Contact forces on a line: energy bounds for AAB, AAC and AABC with masses 1 : 1 : 1

Particles on a continuous line, at zero total momentum, have H = Σpᵢ²/2mᵢ − Σgᵢⱼ δ(xᵢ − xⱼ), with ħ = 1, masses m_A = 1, m_B = 1 and m_C = 1, and couplings g_AA = −1, g_AB = 2, g_AC = 4 and g_BC = 2. Like particles are bosons. Bound the bottom E of the spectrum of AAB, AAC and AABC, and test its stability.

Bounds given as decimals are rounded outwards (lower ones down, upper ones up), and decimal values of ε down. Percentages come from the printed numbers.

Pairs. If the kinetic energy is shared out as Σaᵢⱼpᵢⱼ², with pᵢⱼ conjugate to xᵢ − xⱼ, each attractive pair contributes at least −g²/4a. With μ the reduced mass, the naive a = 1/[2μ(N − 1)], for N particles, drops the pairs' overall motion, and Hall and Post's a = (mᵢ + mⱼ)/(2μΣm) does not. Their optimized version also mixes spectators' momenta into each pᵢⱼ (particles are numbered alphabetically). Percentages are gaps to the best upper bound, relative to its size.
For AAB, the attractive pairs AB get a = 1/2 and E ≥ 2 × (−2) = −4 (154%), or a = 2/3 and E ≥ 2 × (−3/2) = −3 (90%). With p₁₃ = (p₁ − p₃)/2 − (19/82)p₂, the shares can be a = 0.9325, rounded down, and E ≥ −2.145 (36%).
For AAC, the attractive pairs AC get a = 1/2 and E ≥ 2 × (−8) = −16 (123%), or a = 2/3 and E ≥ 2 × (−6) = −12 (67%). With p₁₃ = (p₁ − p₃)/2 − (19/82)p₂, the shares can be a = 0.9325, rounded down, and E ≥ −8.580 (19%).
For AABC, the attractive pairs AB, AC and BC get a = (1/3, 1/3, 1/3) and E ≥ 2 × (−3) + 2 × (−12) − 3 = −33 (144%), or a = (1/2, 1/2, 1/2) and E ≥ 2 × (−2) + 2 × (−8) − 2 = −22 (63%). With p₁₃ = (p₁ − p₃)/2 − (1/34)p₂ + (1/17)p₄, p₁₄ = (p₁ − p₄)/2 − (5/26)p₂ − (1/13)p₃ and p₃₄ = (p₃ − p₄)/2 − (2/15)(p₁ + p₂), the shares can be a = (0.4545, 0.7750, 0.4386), rounded down, and E ≥ −17.01 (26%).

Orderings. Cut space into the orderings of the particles, and split each contact's g into shares y and y′ for the two orderings that meet there. In one ordering, give the particles numbers u that step up by y from left to right. Completing the squares |∂ᵢΨ + 2mᵢuᵢΨ|², with Σmu shifted to 0, absorbs those shares and leaves the energy ε = −2[Σmu² − (Σmu)²/Σm], so E ≥ min ε. One choice is y = g/2. Another is Barta's, 2mᵢuᵢ = −∂ᵢ ln ψ for ψ = exp(−Σκᵢⱼ|xᵢ − xⱼ|) with κ = μg, and then ε is ψ's local energy. Mirror images are counted together.
For AAB, κ = −1/2 (AA) and 1 (AB).
ordering | ε for y = g/2 | 2mu from ψ | its ε
AAB | −1 | −1/2, −3/2, 2 | −13/4
ABA | −4 | −1/2, 0, 1/2 | −1/4
Halving is limited by ABA, where u = (0, 1, 2) and E ≥ −2[5 − 3²/3] = −4 (154%). Barta's choice is limited by AAB, and gives E ≥ −13/4 (106%).
For AAC, κ = −1/2 (AA) and 2 (AC).
ordering | ε for y = g/2 | 2mu from ψ | its ε
AAC | −13/3 | −3/2, −5/2, 4 | −49/4
ACA | −16 | −3/2, 0, 3/2 | −9/4
Halving is limited by ACA, where u = (0, 2, 4) and E ≥ −2[20 − 6²/3] = −16 (123%). Barta's choice is limited by AAC, and gives E ≥ −49/4 (70%).
For AABC, κ = −1/2 (AA), 1 (AB), 2 (AC) and 1 (BC).
ordering | ε for y = g/2 | 2mu from ψ | its ε
AABC | −35/8 | −5/2, −7/2, 1, 5 | −89/4
AACB | −91/8 | −5/2, −7/2, 3, 3 | −73/4
ABAC | −35/2 | −5/2, −1, −3/2, 5 | −69/4
ABCA | −35/2 | −5/2, −1, 1, 5/2 | −29/4
ACAB | −59/2 | −5/2, −1, 1/2, 3 | −33/4
BAAC | −7 | −3, −1/2, −3/2, 5 | −73/4
Halving is limited by ACAB, where u = (0, 2, 4, 5) and E ≥ −2[45 − 11²/4] = −59/2 (118%). Barta's choice is limited by AABC, and gives E ≥ −89/4 (65%).

Best shares. Maximizing min ε, with y + y′ ≥ g at each contact, is a convex problem, whose solution is rounded here. The last column compares its multipliers with the orderings' probabilities in the best one-term trial state, each rounded so that they add up to 1. For AAB:
ordering | y | ε | probability
AAB | −0.5, 1.33 | −1.806 | 0.651 / 0.489
ABA | 0.67, 0.67 | −1.796 | 0.349 / 0.511
So E ≥ −1.806, and with six decimals in y, E ≥ −1.802 (14%, 0.05 s).
For AAC:
ordering | y | ε | probability
AAC | −0.5, 2.61 | −7.677 | 0.638 / 0.526
ACA | 1.39, 1.39 | −7.729 | 0.362 / 0.474
So E ≥ −7.729, and with six decimals in y, E ≥ −7.696 (7.1%, 0.01 s).
For AABC:
ordering | y | ε | probability
AABC | −0.5, 1.77, 1.64 | −13.90 | 0.130 / 0.103
AACB | −0.5, 2.66, 0.36 | −13.80 | 0.174 / 0.153
ABAC | 0.78, 0.23, 2.5 | −13.86 | 0.162 / 0.149
ABCA | 1.07, 1, 1.5 | −13.84 | 0.187 / 0.236
ACAB | 1.2, 1.34, 0.93 | −13.88 | 0.189 / 0.220
BAAC | 1.22, −0.5, 2.8 | −13.89 | 0.158 / 0.139
So E ≥ −13.90, and with six decimals in y, E ≥ −13.86 (2.6%, 0.03 s).

Upper bounds. The state exp(−Σ c × gap between neighbours) is continuous if each rate c depends only on the two groups that the gap separates, and an ordering then has weight Π1/c, as does its mirror image.
For AAB, ψ has c = 1/2 (A|AB) and 2 (B|AA), and the weighted mean of its ε gives E ≤ −5/4. Rates (0.86, 1.8) give −1.531, and a sum of six such terms gives −1.576 (0.2 s).
For AAC, ψ has c = 3/2 (A|AC) and 4 (C|AA), and the weighted mean of its ε gives E ≤ −183/28. Rates (2, 3.6) give −7.073, and a sum of six such terms gives −7.186 (0.3 s).
For AABC, ψ has c = 5/2 (A|ABC), 3 (B|AAC), 5 (C|AAB), 6 (AA|BC) and 7/2 (AB|AC), and the weighted mean of its ε gives E ≤ −12.95. Rates (2.9, 3.1, 4.6, 5.6, 3.9) give −13.39, and a sum of six such terms gives −13.51 (3.6 s).

Result. The same method bounds the fragments, whose energies are the break-up thresholds. For AAB, −1.802 ≤ E ≤ −1.576. The thresholds obey E(AB) ≥ −1 and E(AA) ≥ 0, so AAB is stable by at least 0.57. For AAC, −7.696 ≤ E ≤ −7.186. The thresholds obey E(AC) ≥ −4 and E(AA) ≥ 0, so AAC is stable by at least 3.1. For AABC, −13.86 ≤ E ≤ −13.51. The thresholds obey E(AAC) ≥ −7.70, E(ABC) ≥ −7.54, E(AC) + E(AB) ≥ −5.00 and E(AAB) ≥ −1.81, and the rest are no lower than the last, so AABC is stable by at least 5.8.